Where Temple's bound loses for ¹Σ⁺, ³Σ⁺, ³Π and ¹Π in BH⁴⁺ at R = 0.3 bohr

Two electrons move in the continuum around fixed nuclei: B and H are a distance R apart, where R = 0.3. In atomic units Ĥ = h₁ + h₂ + 1/r₁₂, with h = −∇²/2 − 5/r_B − 1/r_H. Energies omit the nuclear repulsion, 5/0.3 ≈ 16.667. The point group is C∞v, of whose rotations about the z axis only multiples of 45° are used to sort the states. In each of the sectors ¹Σ⁺ (totally symmetric), ³Σ⁺, ³Π (transforming like x) and ¹Π, the levels are E₀ ≤ E₁ ≤ …, with each multiplet counted once. How is a trial function's residual spread over kinetic energy, and what does weighting it gain?

Bounds are rounded outwards (lower ones and ρ down, upper ones up), and gaps and percentages come from the printed numbers. Gaps, w and w·m are rounded up, and shares of ‖r‖² down.

Certified lower bounds on the levels of h include −15.542 (1σ), −4.721 (2σ), −4.391 (1π), −4.167 (3σ), −2.061 (4σ), −2.006 (2π) and −1.968 (3π). Their sums bound the levels of Ĥ, as the repulsion is positive. Bazley's projection, 1/r₁₂ ≥ (Q r₁₂ Q)⁻¹ with Q spanned by the pairs of 43 orbitals, restores part of it:

sector | some low configurations without repulsion | Bazley's E₀ ≥ | Bazley's E₁ ≥
¹Σ⁺ | (1σ)² −31.084, 1σ 2σ −20.263, 1σ 3σ −19.709 | −28.144 | −18.821
³Σ⁺ | 1σ 2σ −20.263, 1σ 3σ −19.709, 1σ 4σ −17.603 | −19.005 | −18.696
³Π | 1σ 1π −19.933, 1σ 2π −17.548, 1σ 3π −17.510 | −18.724 | −16.950
¹Π | 1σ 1π −19.933, 1σ 2π −17.548, 1σ 3π −17.510 | −18.600 | −16.945

For a normalized ψ of K symmetrized correlated Gaussians, λ = ⟨Ĥ⟩ is an upper bound and r = (Ĥ − λ)ψ is the residual. If λ < ρ ≤ E₁, then (Ĥ − E₀)(Ĥ − ρ) ≥ 0, which gives Temple's E₀ ≥ λ − ‖r‖²/(ρ − λ). Even with half its kinetic energy, h is certified to stay above −29. So with T the electrons' kinetic energy and any s > 0, Ĥ + c ≥ (T + s)/2 for c = 58 + s/2. Dividing the product by Ĥ + c discounts the residual's short wavelengths, and gives the weighted bound E₀ ≥ λ − μ(ρ + c)/(ρ − λ) for a certified μ ≥ 2⟨r|(T + s)⁻¹|r⟩. Both norms are rounded up far enough to cover the rounding of λ.

Both norms come from m(t) = ⟨r|exp(−tT)|r⟩, in which kinetic energies above about 1/t are damped: ‖r‖² = m(0), and μ must be at least 2∫exp(−st)m(t)dt over t > 0. That integrand is convex, so trapezoids overestimate it, and any μ ≥ Σ w·m will do. The weight w is exp(−st) times the lengths of the intervals beside t, with 2/s for the unbounded one. Each sector's first table has m for several bases, and that sum for the largest, all rounded up. Its second compares some smaller bases' gaps with their error, estimated by the height δ of their λ above the best one.

¹Σ⁺ has ρ = −18.821, s = 20 and c = 68:

t | m, K = 8 | m, K = 32 | m, K = 128 | w | w·m
0 | 106 | 17.9 | 3.19 | 2.00×10⁻⁷ | 6.38×10⁻⁷
2×10⁻⁷ | not computed | not computed | 0.181 | 1.00×10⁻⁶ | 1.81×10⁻⁷
1×10⁻⁶ | not computed | not computed | 0.0405 | 4.80×10⁻⁶ | 1.95×10⁻⁷
5×10⁻⁶ | not computed | 2.34 | 0.0121 | 1.90×10⁻⁵ | 2.30×10⁻⁷
2×10⁻⁵ | not computed | 1.16 | 0.00446 | 9.50×10⁻⁵ | 4.24×10⁻⁷
0.0001 | 19.5 | 0.413 | 0.00154 | 0.000480 | 7.40×10⁻⁷
0.0005 | 6.83 | 0.102 | 0.000520 | 0.00189 | 9.83×10⁻⁷
0.002 | 2.32 | 0.0266 | 0.000169 | 0.00913 | 1.55×10⁻⁶
0.01 | 0.367 | 0.00399 | 2.30×10⁻⁵ | 0.0393 | 9.04×10⁻⁷
0.05 | 0.0530 | 0.000533 | 1.53×10⁻⁶ | 0.0516 | 7.90×10⁻⁸

The sum is at most 5.93×10⁻⁶. With μ = 5.93×10⁻⁶ and λ = −27.9594434 the gap is 5.93×10⁻⁶·49.179/9.1384434 ≤ 0.0000320, against Temple's 3.19/9.1384434 ≤ 0.350. So E₀ ∈ [−27.9594754, −27.9594434].

K | λ | δ | ‖r‖² | μ | Temple gap/δ | weighted gap/δ
2 | −27.418 | 0.541 | 320 | 1.16 | 69 | 12
4 | −27.810 | 0.149 | 198 | 0.317 | 148 | 12
8 | −27.929 | 0.0304 | 106 | 0.0714 | 383 | 13
16 | −27.9552 | 0.00424 | 48.4 | 0.0102 | 1250 | 13
32 | −27.95905 | 0.000393 | 17.9 | 0.00107 | 4984 | 15

³Σ⁺ has ρ = −18.696, s = 20 and c = 68:

t | m, K = 16 | m, K = 64 | m, K = 256 | w | w·m
0 | 58.7 | 9.62 | 2.75 | 2.00×10⁻⁷ | 5.50×10⁻⁷
2×10⁻⁷ | not computed | not computed | 0.345 | 1.00×10⁻⁶ | 3.45×10⁻⁷
1×10⁻⁶ | not computed | not computed | 0.0617 | 4.80×10⁻⁶ | 2.97×10⁻⁷
5×10⁻⁶ | not computed | 1.49 | 0.0163 | 1.90×10⁻⁵ | 3.10×10⁻⁷
2×10⁻⁵ | not computed | 0.590 | 0.00719 | 9.50×10⁻⁵ | 6.84×10⁻⁷
0.0001 | 13.2 | 0.189 | 0.00286 | 0.000480 | 1.38×10⁻⁶
0.0005 | 4.92 | 0.0541 | 0.00104 | 0.00189 | 1.97×10⁻⁶
0.002 | 1.83 | 0.0182 | 0.000375 | 0.00913 | 3.43×10⁻⁶
0.01 | 0.400 | 0.00303 | 7.65×10⁻⁵ | 0.0393 | 3.01×10⁻⁶
0.05 | 0.0463 | 0.000354 | 9.62×10⁻⁶ | 0.0516 | 4.97×10⁻⁷

The sum is at most 1.25×10⁻⁵. With μ = 1.25×10⁻⁵ and λ = −18.99251 the gap is 1.25×10⁻⁵·49.304/0.29651 ≤ 0.00208, against Temple's 2.75/0.29651 ≤ 9.28. So E₀ ∈ [−18.99459, −18.99251].

K | λ | δ | ‖r‖² | μ | Temple gap/δ | weighted gap/δ
8 | −18.819 | 0.174 | 92.5 | 0.188 | 4322 | 433
16 | −18.963 | 0.0295 | 58.7 | 0.0565 | 7453 | 354

³Π has ρ = −16.95, s = 20 and c = 68 (its Gaussians also reach ³Φ, which Bazley's bound puts above −16.502):

t | m, K = 8 | m, K = 32 | m, K = 128 | w | w·m
0 | 82.6 | 16.2 | 4.23 | 1.00×10⁻⁶ | 4.23×10⁻⁶
1×10⁻⁶ | not computed | not computed | 0.219 | 5.00×10⁻⁶ | 1.10×10⁻⁶
5×10⁻⁶ | not computed | 3.26 | 0.0433 | 1.90×10⁻⁵ | 8.23×10⁻⁷
2×10⁻⁵ | not computed | 0.917 | 0.0179 | 9.50×10⁻⁵ | 1.71×10⁻⁶
0.0001 | 24.1 | 0.252 | 0.00622 | 0.000480 | 2.99×10⁻⁶
0.0005 | 5.57 | 0.0753 | 0.00250 | 0.00189 | 4.73×10⁻⁶
0.002 | 1.67 | 0.0238 | 0.00105 | 0.00913 | 9.59×10⁻⁶
0.01 | 0.417 | 0.00426 | 0.000247 | 0.0393 | 9.71×10⁻⁶
0.05 | 0.0554 | 0.000531 | 3.19×10⁻⁵ | 0.0516 | 1.65×10⁻⁶

The sum is at most 3.66×10⁻⁵. With μ = 3.67×10⁻⁵ and λ = −18.71254 the gap is 3.67×10⁻⁵·51.05/1.76254 ≤ 0.00107, against Temple's 4.23/1.76254 ≤ 2.40. So E₀ ∈ [−18.71361, −18.71254].

K | λ | δ | ‖r‖² | μ | Temple gap/δ | weighted gap/δ
2 | −18.125 | 0.588 | 187 | 0.865 | 271 | 64
4 | −18.555 | 0.158 | 137 | 0.280 | 540 | 56
8 | −18.677 | 0.0355 | 82.6 | 0.0652 | 1347 | 54

¹Π has ρ = −16.945, s = 20 and c = 68 (its Gaussians also reach ¹Φ, which Bazley's bound puts above −16.502):

t | m, K = 8 | m, K = 32 | m, K = 128 | w | w·m
0 | 82.3 | 15.0 | 3.32 | 1.00×10⁻⁶ | 3.32×10⁻⁶
1×10⁻⁶ | not computed | not computed | 0.221 | 5.00×10⁻⁶ | 1.11×10⁻⁶
5×10⁻⁶ | not computed | 2.61 | 0.0784 | 1.90×10⁻⁵ | 1.49×10⁻⁶
2×10⁻⁵ | not computed | 0.801 | 0.0292 | 9.50×10⁻⁵ | 2.78×10⁻⁶
0.0001 | 23.2 | 0.269 | 0.00916 | 0.000480 | 4.40×10⁻⁶
0.0005 | 5.34 | 0.0780 | 0.00292 | 0.00189 | 5.52×10⁻⁶
0.002 | 1.69 | 0.0256 | 0.000977 | 0.00913 | 8.93×10⁻⁶
0.01 | 0.443 | 0.00545 | 0.000195 | 0.0393 | 7.67×10⁻⁶
0.05 | 0.0628 | 0.000622 | 2.33×10⁻⁵ | 0.0516 | 1.21×10⁻⁶

The sum is at most 3.65×10⁻⁵. With μ = 3.65×10⁻⁵ and λ = −18.56777 the gap is 3.65×10⁻⁵·51.055/1.62277 ≤ 0.00115, against Temple's 3.32/1.62277 ≤ 2.05. So E₀ ∈ [−18.56892, −18.56777].

K | λ | δ | ‖r‖² | μ | Temple gap/δ | weighted gap/δ
2 | −18.006 | 0.562 | 190 | 0.857 | 319 | 73
4 | −18.414 | 0.154 | 138 | 0.275 | 610 | 62
8 | −18.532 | 0.0358 | 82.3 | 0.0659 | 1449 | 59

At most 2.72 m(t) of ‖r‖² can lie at kinetic energies T < 1/t, so the rest lies higher. That share is shown for the largest basis, using a lower bound on its ‖r‖². The table also gives the factors by which the error and the two norms fall as K grows, and the enclosure's width relative to the ionization energy (the ion's ground energy, from a separate trial function, less this level's upper bound: −15.541 + 27.959 = 12.418 for ¹Σ⁺, −15.541 + 18.992 = 3.451 for ³Σ⁺, −15.541 + 18.712 = 3.171 for ³Π, −15.541 + 18.567 = 3.026 for ¹Π).

sector | share of ‖r‖² | K | δ falls by | μ by | ‖r‖² by | width | seconds for the largest basis
¹Σ⁺ | 1 − 2.72·0.181/3.18 ≥ 84% at T > 5000000 | 8 → 32 | 77 | 67 | 5.9 | 0.00026% | 13
³Σ⁺ | 1 − 2.72·0.0617/2.74 ≥ 93% at T > 1000000 | 8 → 16 | 5.9 | 3.3 | 1.6 | 0.060% | 49
³Π | 1 − 2.72·0.219/4.22 ≥ 85% at T > 1000000 | 2 → 8 | 17 | 13 | 2.3 | 0.034% | 19
¹Π | 1 − 2.72·0.221/3.30 ≥ 81% at T > 1000000 | 2 → 8 | 16 | 13 | 2.3 | 0.038% | 16